The fourth gap of the optical superlattice −2 cos 2x − 1.5 cos 6x − 2.5 cos 8x

An atom on the infinite line has H = −d²/dx² + V with V = −2 cos 2x − 1.5 cos 6x − 2.5 cos 8x, of period π, in recoil units. Bound the gap between bands 4 and 5.

Bounds are rounded outwards (lower ones down, upper ones up). Percentages, and bounds on the gap for this V, come from the printed numbers.

V is even, so by Floquet theory gap n lies between the levels aₙ and bₙ that grow out of cos nx and sin nx. Here they are a₄ and b₄, of period π. Adding the amplitudes gives V ≥ v = −6.

a₄ is the third level among 1, cos 2x, cos 4x, …, where
V × 1 = −2 cos 2x − 1.5 cos 6x − 2.5 cos 8x
V cos 2x = −1 − 1.75 cos 4x − 1.25 cos 6x − 0.75 cos 8x − 1.25 cos 10x
V cos 4x = −1.75 cos 2x − 1.25 cos 4x − cos 6x − 0.75 cos 10x − 1.25 cos 12x
Twice the mean of f(H − E)g, for f and g up to cos 4x, is the matrix

  [−2E, −2, 0]
  [−2, 4 − E, −1.75]
  [0, −1.75, 14.75 − E]

At E = 15.032 its pivots in Gaussian elimination (exact in sign) are −30.1, −10.9 and −0.00101. As three are negative, min–max gives a₄ < 15.032. On the omitted waves H − E ≥ q² + v − E, where q ≥ 6 is the wave number. So the Schur complement is at least the matrix minus Σ uuᵀ/(q² + v − E), with u each wave's column of couplings. For the lower bound take E = 14.972:

omitted | u | denominator
cos 6x | (−1.5, −1.25, −1) | 36 − 6 − 14.972 = 15.028
cos 8x | (−2.5, −0.75, 0) | 64 − 6 − 14.972 = 43.028
cos 10x | (0, −1.25, −0.75) | 100 − 6 − 14.972 = 79.028
cos 12x | (0, 0, −1.25) | 144 − 6 − 14.972 = 123.028

The entries that change are
(1, 1): −29.944 − 2.25/15.028 − 6.25/43.028 ≈ −30.238975
(1, 2): −2 − 1.875/15.028 − 1.875/43.028 ≈ −2.168343
(1, 3): 0 − 1.5/15.028 ≈ −0.099814
(2, 2): −10.972 − 1.5625/15.028 − 0.5625/43.028 − 1.5625/79.028 ≈ −11.108817
(2, 3): −1.75 − 1.25/15.028 − 0.9375/79.028 ≈ −1.845041
(3, 3): −0.222 − 1/15.028 − 0.5625/79.028 − 1.5625/123.028 ≈ −0.308361

The pivots become −30.2, −11.0 and 0.000351. As only two are negative, a₄ ≥ 14.972.

b₄ is the second level among sin 2x, sin 4x, sin 6x, …, where
V sin 2x = −0.25 sin 4x + 1.25 sin 6x − 0.75 sin 8x − 1.25 sin 10x
V sin 4x = −0.25 sin 2x + 1.25 sin 4x − sin 6x − 0.75 sin 10x − 1.25 sin 12x
V sin 6x = 1.25 sin 2x − sin 4x − sin 8x − 0.75 sin 12x − 1.25 sin 14x
Up to sin 6x the matrix is

  [4 − E, −0.25, 1.25]
  [−0.25, 17.25 − E, −1]
  [1.25, −1, 36 − E]

At E = 17.2 its pivots are −13.2, 0.0547 and −0.227. As two are negative, b₄ < 17.2. For the lower bound take E = 17.178:

omitted | u | denominator
sin 8x | (−0.75, 0, −1) | 64 − 6 − 17.178 = 40.822
sin 10x | (−1.25, −0.75, 0) | 100 − 6 − 17.178 = 76.822
sin 12x | (0, −1.25, −0.75) | 144 − 6 − 17.178 = 120.822
sin 14x | (0, 0, −1.25) | 196 − 6 − 17.178 = 172.822

The entries that change are
(1, 1): −13.178 − 0.5625/40.822 − 1.5625/76.822 ≈ −13.212119
(1, 2): −0.25 − 0.9375/76.822 ≈ −0.262204
(1, 3): 1.25 − 0.75/40.822 ≈ 1.231628
(2, 2): 0.072 − 0.5625/76.822 − 1.5625/120.822 ≈ 0.051746
(2, 3): −1 − 0.9375/120.822 ≈ −1.007759
(3, 3): 18.822 − 1/40.822 − 0.5625/120.822 − 1.5625/172.822 ≈ 18.783807

The pivots become −13.2, 0.0569 and 0.190. As only one is negative, b₄ ≥ 17.178.

So 2.146 ≤ b₄ − a₄ ≤ 2.228. With other numbers of waves in each sector:

waves | a₄ | b₄ | uncertainty/gap | time
3 | [14.972, 15.032] | [17.178, 17.200] | 3.7% | 3 ms
4 | [14.983, 15.001] | [17.178, 17.200] | 1.8% | 2 ms
5 | [14.983, 15.001] | [17.178, 17.193] | 1.5% | 2 ms
6 | [14.983, 14.998] | [17.179519, 17.179558] | 0.69% | 2 ms
7 | [14.984593, 14.984613] | [17.1795203, 17.1795224] | 0.0010% | 2 ms

The gap therefore lies in [2.1949073, 2.1949294]. Against b₄ ≈ 17.179520 (from a more precise calculation), the upper bound from three waves, 17.199346, is 0.019826 too high and the lower one, 17.178570, is 0.000950 too low. Using the smallest denominator throughout would leave it 0.034069 too low. Aronszajn's projection of V − v on the same waves leaves it 0.000846 too low.

Perturbatively, a₄ − b₄ is about twice the amplitude for scattering from wave number −4 to 4. Keeping only forward steps:
−4 → −2 → 0 → 2 → 4: (−1)×(−1)×(−1)×(−1)/(12×16×12) ≈ 0.000434
−4 → −2 → 4: (−1)×(−0.75)/12 ≈ 0.0625
−4 → 2 → 4: (−0.75)×(−1)/12 ≈ 0.0625
−4 → 4: −1.25
Twice their sum is about −2.25, which is 1.03 times the true value.

Changing one amplitude:

amplitude of cos 8x | a₄ − b₄
2.5 | [2.69, 2.70]
0 | [0.246, 0.247]
−1.25 | [−0.975, −0.974]
−2.5 | [−2.20, −2.19]
−5 | [−4.64, −4.63]
−7.5 | [−7.06, −7.05]

The change of sign proves that gap 4 closes for some amplitude between −1.25 and 0.